Lower bounds from spin-reflection positivity for a 16-site piece of the square lattice in the attractive Hubbard model

The sites, with one orbital each, lie on a square grid:

 1   2   3   4
     5   6   7   8   9
        10  11  12  13
        14  15  16

The 22 nearest-neighbour bonds are 1–2–3–4, 5–6–7–8–9, 10–11–12–13, 14–15–16, 2–5, 3–6, 4–7, 6–10, 7–11, 8–12, 9–13, 10–14, 11–15 and 12–16. The Hamiltonian is H = −t Σ hᵢⱼ + U Σ nᵢ↑nᵢ↓, where hᵢⱼ = Σσ (c†ᵢσ cⱼσ + h.c.) hops along a bond. Here t = 1 and U = −4, so energies are in units of t.

E(N) is the lowest energy of this finite lattice model with N electrons. We certify E(4) and its even neighbours.

Bounds are rounded outwards (lower ones down, upper ones up), unless marked ≈. Differences and percentages come from the printed numbers, and errors marked < are rounded up.

Every multiplet of 4 electrons has a state with two of each spin. Its amplitudes form a 120×120 matrix W, indexed by the up and down occupations a and b. H acts as L(W) = TW + WT + D∘W, where T is the one-body operator for two spinless fermions, ∘ multiplies entries and D(a, b) = −4a·b. So D is minus a Gram matrix.

Replacing a Hermitian W by |W| can't raise that term and changes no other, so some lowest state has W₀ ⪰ 0 (Lieb). If W ≻ 0 and L(W) ⪰ eW, then E(4) tr(W₀W) = tr(W₀L(W)) ≥ e tr(W₀W). This matrix form of Barta's bound needs only 120×120 factorizations for 14,400 amplitudes. The one-electron levels are ±3.106, ±2.349, ±1.856, ±1.390, ±0.944, ±0.548, ±0.470 and ±0.219. W = 1 has L(W) = 2T − 8, so the lowest two give e ≈ 2×(−5.455) − 8 = −18.910. The best determinant found gives −12.48336 and a converged Lanczos vector −13.44973. Errors below are measured from the latter, as shares of the correlation energy between the two, 0.96637.

The matrix exp(−βT) is a number-projected BCS state, and multiplying its entries by exp(−gD), a Gutzwiller factor, keeps it positive. With tr W² = 1 and δ = 10⁻⁷ added to the diagonal, the largest e and the Rayleigh quotient bracket E(4) (a dash is below −100):

β | g = 0 | g = 0.05 | g = 0.1 | g = 0.2 | g = 0.3
0.3 | [−15.0, −11.9] | [−15.4, −11.6] | [−15.8, −11.2] | [−16.5, −10.3] | [−17.1, −9.6]
0.5 | [−36, −12.67] | [−14.35, −12.60] | [−14.7, −12.3] | [−15.5, −11.4] | [−16.2, −10.5]
0.7 | [–, −12.78] | [−21.9, −12.96] | [−14.10, −12.90] | [−14.8, −12.2] | [−15.6, −11.2]
1.5 | [–, −12.47] | [−36, −12.89] | [−20.2, −13.18] | [−14.9, −13.16] | [−14.7, −12.4]
3 | [–, −12.2] | [−46, −12.68] | [−28, −13.00] | [−20.0, −13.19] | [−17.9, −12.68]
10 | [–, −12.2] | [−65, −12.59] | [−45, −12.91] | [−39, −13.12] | [−39, −12.68]

The best lower bound here, at β = 0.7 and g = 0.1, errs by 67%, and the best upper bound, at β = 3 and g = 0.2, by 27%. The latter state's own lower bound is worse than that of W = 1. Lanczos vectors grown from W = 1 needn't be positive, so δ is tuned for their lower bounds.

steps | least eigenvalue of W | δ | E(4) ≥ | error | E(4) ≤ | error
4 | −0.02 | 0.1 | −14.95 | 155% | −12.709 | 77%
8 | −0.008 | 0.1 | −15.06 | 167% | −13.365 | 8.8%
12 | −5×10⁻⁴ | 0.03 | −14.71 | 130% | −13.4420 | 0.80%
16 | 5×10⁻⁵ | 0.003 | −13.69 | 25% | −13.44925 | 0.050%
24 | 9×10⁻⁵ | 3×10⁻⁴ | −13.489 | 4.1% | −13.44972 | 0.0010%
32 | 10⁻⁴ | 10⁻⁵ | −13.4528 | 0.32% | −13.44973 | <0.002%

After 79 Lanczos steps, W's eigenvalues begin 0.835, 0.268, 0.218, 0.185 and 0.158. With δ = 10⁻⁷ it proves −13.44975 ≤ E(4) ≤ −13.44973, in 0.05 s. Other sectors go the same way.

N | size of W | free electrons | E(N) ≥ | E(N) ≤ | E(N) − E(N − 2)
2 | 16 | −6.212 | −7.1387 | −7.1386 | –
4 | 120 | −10.910 | −13.4498 | −13.4497 | [−6.3112, −6.3110]
6 | 560 | −14.622 | −19.1850 | −19.1848 | [−5.7353, −5.7350]

So at N = 4 the next pair costs 0.5757 to 0.5762 more than the last, against 0.986 for free electrons.